Three different atoms in a one-dimensional trap

Atoms A, B and C of masses 3, 2 and 1 move on a continuous line, each in a harmonic trap with ħ = ω = 1. Pairs repel by gδ(x − x′), with g(AB) = 10, g(AC) = 2 and g(BC) = 3. E is the second level of even parity of the internal motion, without the centre of mass's ½.

Bounds are rounded outwards (lower ones down, upper ones up). Gaps come from the printed numbers.

In mass-scaled coordinates this is a plane oscillator, where a pair of reduced mass μ makes a δ line of strength γ = g√μ: 10√(6/5) = 10.954 for AB, 2√(3/4) = 1.7321 for AC and 3√(2/3) = 2.4495 for BC. Each ordering fills a wedge of angle φ, with cos²φ = (6/5) × (3/4)/3² = 1/10 (71.57°) for BAC, cos²φ = (6/5) × (2/3)/2² = 1/5 (63.43°) for ABC and cos²φ = (3/4) × (2/3)/1² = 1/2 (45.00°) for ACB. Free levels are 1, 3, 3, 3, 5, 5, 5, 5, …, and hard cores on all three pairs give 1 + 180°/63.43° in ABC, so 3 ≤ E ≤ 3.838.

In the free states with (2, 0), (1, 1) and (0, 2) quanta along and across AB, √π V = 10.954 × [[1, 0, 0], [0, 0, 0], [0, 0, 1/2]] + 1.7321 × [[83/200, −0.1485, 27/200], [−0.1485, 27/100, 0.3606], [27/200, 0.3606, 163/200]] + 2.4495 × [[9/25, 0.1131, 6/25], [0.1131, 12/25, −0.3960], [6/25, −0.3960, 33/50]] ≈ [[12.555, 0.020, 0.822], [0.020, 1.643, −0.345], [0.822, −0.345, 8.505]], with eigenvalues 1.625, 8.362 and 12.716, so first order estimates 3 + 1.625/√π = 3.917, beyond even the hard-core value.

Weinstein weakens each line by letting it act on only n Hermite modes. With G their free resolvent, each negative eigenvalue of 1/γ + G(ε) is a level lifted above ε. Take ε = 3.17 and the mode exp(−x²/2), which leaves 2.67 for the motion across. On one line G = Γ(−1.085)/2Γ(−0.585) = −1.5690. Between lines √π G = Σⱼ C(2j, j) 4⁻ʲ cos²ʲφ/(2j + 1 − ε):
AB and AC: −1/2.17 − (1/20)/0.17 + (3/800)/1.83 + (1/3200)/3.83 + 2.73×10⁻⁵/5.83 + …, so the whole series gives G = −0.4247
AB and BC: −1/2.17 − (1/10)/0.17 + (3/200)/1.83 + (1/400)/3.83 + (7/16000)/5.83 + …, so G = −0.5868
AC and BC: −1/2.17 − (1/4)/0.17 + (3/32)/1.83 + (5/128)/3.83 + (35/2048)/5.83 + …, so G = −1.0525.
On AB, AC and BC, 1/γ + G = [[0.0913 − 1.5690, −0.4247, −0.5868], [−0.4247, 0.5774 − 1.5690, −1.0525], [−0.5868, −1.0525, 0.4082 − 1.5690]], with eigenvalues −2.60, −1.02 and −0.014. Of four free levels under 3.17, one can stay, so E ≥ 3.17. At 3.22, [[−1.090, −0.381, −0.505], [−0.381, −0.604, −0.857], [−0.505, −0.857, −0.773]] lifts two of four, too few.

Rayleigh–Ritz with polynomials in each wedge's polar coordinates gives upper bounds. Gaps are relative to the shift from 3, about 0.464.
n | trial functions | lower | upper | gap | time
1 | hard cores | 3.17 | 3.84 | 144% | 0.13 s
2 | 19 | 3.460 | 3.488 | 6.0% | 0.14 s
4 | 61 | 3.46323 | 3.46356 | 0.071% | 0.17 s
8 | 127 | 3.463470 | 3.463534 | 0.014% | 0.25 s
16 | 271 | 3.463516 | 3.463534 | 0.0039% | 0.42 s
32 | 433 | 3.4635283 | 3.4635335 | 0.0011% | 1.2 s
So 3.4635283 ≤ E ≤ 3.4635335. Eight modes give 3.393 without AB (whose trial ⟨V⟩ is 0.013), 3.451 without AC (whose trial ⟨V⟩ is 0.008) and 3.199 without BC (whose trial ⟨V⟩ is 0.216).

The same methods enclose the other low levels of this symmetry.
level | free | bounds (lower at n = 8) | all cores hard
lowest | 1 | [2.9564, 2.9576] | 1 + 180°/71.57° ≈ 3.515 in BAC
third | 3 | [4.175734, 4.175814] | 1 + 180°/45.00° ≈ 5.000 in ACB
fourth | 3 | [4.8566, 4.8608] | 3 + 180°/71.57° ≈ 5.515 in BAC
fifth | 5 | [5.41582, 5.41600] | 3 + 180°/63.43° ≈ 5.838 in ABC
sixth | 5 | [5.632798, 5.632802] | 1 + 360°/71.57° ≈ 6.030 in BAC

Scaling all couplings:
g(AB), g(AC), g(BC) | lower at n = 16 | upper
1, 0.2, 0.3 | 3.0837286 | 3.0837288
5, 1, 1.5 | 3.3077951 | 3.3078016
20, 4, 6 | 3.618592 | 3.618611
100, 20, 30 | 3.7928778 | 3.7928807